Temple's bound for H₅⁴⁺ as a piece of the face-centred cubic lattice

Nuclei 1–5, each of charge 1, are fixed at (0,0,1), (0,1,0), (0,2,1), (1,1,1) and (2,2,1), in units of 4/√2. An electron in ℝ³, at distances r₁, …, r₅ from them, has H = −½Δ − 1/r₁ − … − 1/r₅ in atomic units. We enclose its ground energy E from a trial function's mean ⟨H⟩ and variance σ².

Bounds are rounded outwards (lower ones down, upper ones up), and gaps come from the printed numbers. Each basis's ⟨H⟩ and Eckart's numerator are rounded up, and ρ and Eckart's denominator down.

The point group is C₁, and no two sites are equivalent. The distances, which the sums use unrounded, are
site | to 1 | to 2 | to 3 | to 4 | to 5 | others' charge/distance, summed | ⟨H⟩ in its 1s orbital
1 | 0 | 4 | 5.66 | 4 | 8 | 0.802 | −1.30
2 | 4 | 0 | 4 | 4 | 6.93 | 0.894 | −1.39
3 | 5.66 | 4 | 0 | 4 | 5.66 | 0.854 | −1.35
4 | 4 | 4 | 4 | 0 | 4 | 1.00 | −1.50
5 | 8 | 6.93 | 5.66 | 4 | 0 | 0.696 | −1.20

If ρ is at most the next level, then ⟨(H−E)(H−ρ)⟩ ≥ 0, so E ≥ ⟨H⟩ − σ²/(ρ − ⟨H⟩) once ⟨H⟩ < ρ. Birman–Schwinger with N Sturmian shells on each of the 5 sites and a bounded tail certifies these floors under the first three levels:
N | lowest | second | third | time
2 | −2.73 | −2.73 | −2.73 | 20 ms
4 | −1.73 | −1.66 | −1.66 | 40 ms
6 | −1.60 | −1.46 | −1.43 | 0.2 s
8 | −1.58 | −1.42 | −1.38 | 1.3 s
9 | −1.567 | −1.409 | −1.363 | 3.0 s
So take ρ = −1.41.

As a first trial function u, add up
2e^(−0.8r₁²);
e^(−0.1r₂²) + 4e^(−0.8r₂²);
e^(−0.1r₃²) + 3e^(−0.8r₃²);
3e^(−0.1r₄²) + 10e^(−0.8r₄²);
e^(−0.8r₅²).
With T = −½Δ and V = T − H, normalized u has ⟨T⟩ = 0.3256, ⟨V⟩ = 1.8136, ‖Tu‖² = 0.448, 2⟨Tu,Vu⟩ = 1.871 and ⟨V²⟩ = 3.920. So ⟨H⟩ is in [−1.4881, −1.4880] and σ² = ‖Hu‖² − ⟨H⟩² ≈ 0.448 − 1.871 + 3.920 − 2.214, from unrounded integrals, is at most 0.284, which gives E ≥ −1.4881 − 0.284/0.078 ≥ −5.13.

Now give each site Gaussians with exponents 0.02×2.5ʲ, j = 0–31 for s, 1–10 for p, 1–6 for d and 2–4 for f; the interval integrals take 7.8 s. Temple uses the Ritz vector, and Lehmann's bound is Temple's maximized over the basis, which grows in j or in angular momentum, whichever gives the smaller σ². The split is the percentage of σ² within 0.12 of a site, from 0.12 to 1.2, and beyond 1.2 (uncertified).
basis | size | ⟨H⟩ | σ² ≤ | split | Temple | Lehmann | its gap/(−E)
s, j≤3 | 20 | −1.483 | 0.240 | 33/52/15 | −4.78 | −4.48 | 193%
s, j≤6 | 35 | −1.531 | 0.191 | 78/14/8 | −3.11 | −2.83 | 83%
s, j≤10 | 55 | −1.533 | 0.0525 | 67/6/27 | −1.96 | −1.94 | 26%
s, j≤15 | 80 | −1.533 | 0.0211 | 18/14/68 | −1.71 | −1.69 | 10%
sp, j≤15 | 230 | −1.5545 | 0.00623 | 55/8/37 | −1.598 | −1.594 | 2.5%
sp, j≤20 | 255 | −1.5545 | 0.00335 | 16/15/69 | −1.578 | −1.572 | 1.1%
spd, j≤20 | 405 | −1.55608 | 0.000554 | 66/6/28 | −1.5599 | −1.5595 | 0.22%
spd, j≤25 | 430 | −1.55608 | 0.000241 | 21/15/64 | −1.5578 | −1.5574 | 0.085%
spdf, j≤25 | 535 | −1.556143 | 5.92×10⁻⁵ | 65/11/24 | −1.55655 | −1.55648 | 0.022%
spdf, j≤31 | 565 | −1.556143 | 2.78×10⁻⁵ | 26/22/52 | −1.55634 | −1.55626 | 0.0075%
In the last row Temple's bound is 2.78×10⁻⁵/0.146 ≈ 0.00019 under ⟨H⟩, and beats the Sturmian floor −1.567.

Raising the top exponent from 4.9 to 191 divides σ² by 3.6 and lifts Temple's bound by 1.2, while the unrounded ⟨H⟩ moves by 0.001. A missing cusp costs variance in proportion to (charge × ψ)² at the site. The best ψ has |ψ| = 0.10 at {1}, |ψ| = 0.20 at {2}, |ψ| = 0.15 at {3}, |ψ| = 0.42 at {4} and |ψ| = 0.035 at {5}, which, counting every site, predicts shares of 4%, 16%, 9%, 71% and <1%; within 0.12 of the sites, the row s, j≤6 has 4%, 13%, 7%, 75% and 1%.

Leaving out some of the 565 functions moves the two unrounded bounds as follows:
left out | ⟨H⟩ rises by | Lehmann falls by
j>10 | 6.5×10⁻⁶ | 0.19
exponents up to 0.05 | 9.0×10⁻⁷ | 9.8×10⁻⁶
p | 0.0042 | 0.034
d | 0.0011 | 0.010
f | 5.8×10⁻⁵ | 0.00087
those on {1} | 0.0026 | 0.0060
those on {2} | 0.0091 | 0.0081
those on {3} | 0.0051 | 0.0085
those on {4} | 0.043 | 0.046
those on {5} | 0.00036 | 0.0014

The second level's floor from N = 4, −1.66, is under E itself and can't serve as ρ. With ρ = −1.46 from N = 6, Temple's last gap would be 0.00029 in place of 0.00019. Lehmann's method with two levels under ρ = −1.37 gives E ≥ −1.55624. Its floor for the second level, with the second Ritz value, puts that level in [−1.39123, −1.39044], which is [0.16491, 0.16580] above E. By Eckart's inequality, at most (⟨H⟩ − E)/(ρ − E) ≤ 9.7×10⁻⁵/0.146 ≤ 0.00067 of the last Ritz vector's squared norm lies outside the true state. Altogether −1.55624 ≤ E ≤ −1.556143.